Proving the ground-state spin of an octahedral d⁷ complex as the hopping varies

The cluster has seven orbitals and 11 electrons, with model parameters in eV:
- ion A: orbitals xz, yz, xy, z² and x²−y² at ε = −26.8, with z² and x²−y² raised by 1; U = 6, J = 0.8
- ligand L: orbitals z² and x²−y² at ε = 0; no interaction
Each atom has Σ εᵢnᵢ + U Σ nᵢ↑nᵢ↓, plus Kanamori's (U − 5J/2)nᵢnⱼ − 2J Sᵢ·Sⱼ + J(c†ᵢ↑c†ᵢ↓cⱼ↓cⱼ↑ + h.c.) for each pair of its orbitals. The hopping −t Σσ (c†ᵢσ cⱼσ + h.c.) has t = 1.7 for A(z²)–L(z²) and A(x²−y²)–L(x²−y²). Ligand orbitals are named after the d orbitals whose symmetry they share.

Let H(λ) be this Hamiltonian with every hopping multiplied by λ. E(S) is the finite model's lowest energy with 11 electrons and total spin S. Which spin is lowest at each point of 1 ≤ λ ≤ 2?

Lower bounds are rounded down, intervals where the spin is proved are rounded inwards, and those that contain a crossing outwards. Percentages come from the printed intervals.

Values on a grid prove nothing in between, but each E is a minimum of functions linear in λ, and so is concave. It therefore lies above the chord through any two lower bounds, between their points, and below the straight line ⟨H(λ)⟩ of any one trial state, whose slope is that state's hopping energy per unit λ. The lower bounds below come from verified Cholesky factorizations (the numbers of multiplets are 112 for S = 1/2 and 35 for S = 3/2; 0.06 s in all), and the lines from the lowest state at each point, rounded upwards.

λ | E(1/2) ≥ | line above E(1/2) | E(3/2) ≥ | line above E(3/2)
1 | −99.0652 | −95.8469 − 3.2181λ | −99.8265 | −97.9759 − 1.8504λ
1.5 | −100.8200 | −95.1897 − 3.7534λ | −100.8805 | −97.3904 − 2.3266λ
1.545 | −100.9897 | −95.1348 − 3.7895λ | −100.9859 | −97.3409 − 2.3591λ
2 | −102.7853 | −94.6171 − 4.084λ | −102.1233 | −96.8789 − 2.6221λ

The lines above E(3/2) from λ = 1 and 1.5 meet at λ ≈ 1.2295, at a height of −100.2510. The rival chord, under E(1/2), is at −99.8707 there and clears both ends too, so S = 3/2 on that whole interval. Between λ = 1.5 and 1.545, the chord under E(1/2) minus the line −97.3904 − 2.3266λ above E(3/2) goes from 0.0603 to −0.004703, which gives S = 3/2 from 1.5 up to 1.541. Between λ = 2 and 1.545, the chord under E(3/2) minus the line −94.6171 − 4.084λ above E(1/2) goes from 0.6618 to −0.05902, which gives S = 1/2 from 2 down to 1.583. The points were chosen one at a time, each near the middle of a long stretch that was still open. Using every interval's chords and the lines from its two ends, they decide this much:

point added | proved | share of the range left open
1 and 2 | S = 3/2 on (1, 1.4); S = 1/2 on (1.63, 2) | 23%
1.5 | S = 3/2 on (1, 1.537); S = 1/2 on (1.548, 2) | 1.1%
1.545 | S = 3/2 on (1, 1.54217); S = 1/2 on (1.54246, 2) | 0.029%

The quartet and the doublet cross somewhere in 1.54217 ≤ λ ≤ 1.54246. At λ = 1.545 their lines' slopes are −2.3591 and −3.7895, so raising λ favours the doublet.